Ground state of 4 logarithmic charges on the interval (−2, 3) beside 3 fixed charges

4 classical unit charges move on the interval (−2, 3), with the pair energy −ln|x − x′|. Each also has the energy U(x) = −(1/2) ln|x + 2| − (3/2) ln|x| − 2 ln|x − 3|, from a charge 1/2 fixed at −2, a charge 3/2 fixed at 0 and a charge 2 fixed at 3. Find the lowest energy E₀, and how many charges lie on each side of 0.

Bounds, including the cost of any other n, are rounded outwards (lower ones down, upper ones up). Gaps come from the printed bounds.

With the order fixed, and the number n of charges left of 0, every term is convex, so the energy lies above its tangent plane and a stationary point is that sector's minimum. Following Stieltjes, let y = Π(x − x_i). The force on x_i from the other mobile charges is y″/(2y′), and must equal U′ = −(1/2)/(x + 2) − (3/2)/x − 2/(x − 3). So (x³ − x² − 6x)y″ + (8x² + 2x − 18)y′ vanishes at all 4 zeros of y, and is a multiple of y. The leading power fixes the factor as 44x + λ, with λ still free.

Moving 44xy to the left leaves a tridiagonal eigenvalue problem for λ:
1 ↦ −44x
x ↦ −36x² + 2x − 18
x² ↦ −26x³ + 2x² − 48x
x³ ↦ −14x⁴ − 90x²
x⁴ ↦ −4x⁴ − 144x³
The leading minors of λ minus this matrix, by the three-term recursion, are
λ
λ² − 2λ − 792
λ³ − 4λ² − 2516λ + 1584
λ⁴ − 4λ³ − 4856λ² + 6264λ + 1853280
λ⁵ − 6888λ³ − 5096λ² + 6950592λ + 4219776

The last has 5 real roots. Each gives a y with a different n, as isolating its zeros in interval arithmetic shows, so every sector is covered. Σx and E use the unrounded zeros.
λ | Σx | zeros | n | E, at least
−74.736 | −5.053 | −1.918, −1.585, −1.065, −0.485 | 4 | −8.6917
−35.236 | −2.231 | −1.893, −1.463, −0.788, 1.913 | 3 | −12.9011
−0.607 | 0.242 | −1.856, −1.261, 1.197, 2.163 | 2 | −13.842500
34.861 | 2.776 | −1.774, 0.707, 1.53, 2.313 | 1 | −11.7030
75.718 | 5.694 | 0.437, 1.062, 1.769, 2.426 | 0 | −6.0046
Each sector attains its E, so −13.842500 ≤ E₀ ≤ −13.842499, with n = 2. Any other n costs at least 0.94 more. For n = 2, y ≈ x⁴ − 0.2424x³ − 5.544x² + 0.2044x + 6.060.

Cluster bounds, for comparison. Averaging over all subsets of m charges, E is 12/(m(m − 1)) times the mean energy of a subset in the weaker field tU, with t = (m − 1)/3. The same equation gives a subset's minimum. The last column is the gap per pair, relative to the unit coupling.
m | t | best positions | minimum | factor | lower bound | gap
2 | 1/3 | −1.762, 1.864 | −2.99421 | 6 | −17.966 | 69%
3 | 2/3 | −1.857, −1.06, 1.902 | −7.38828 | 2 | −14.777 | 16%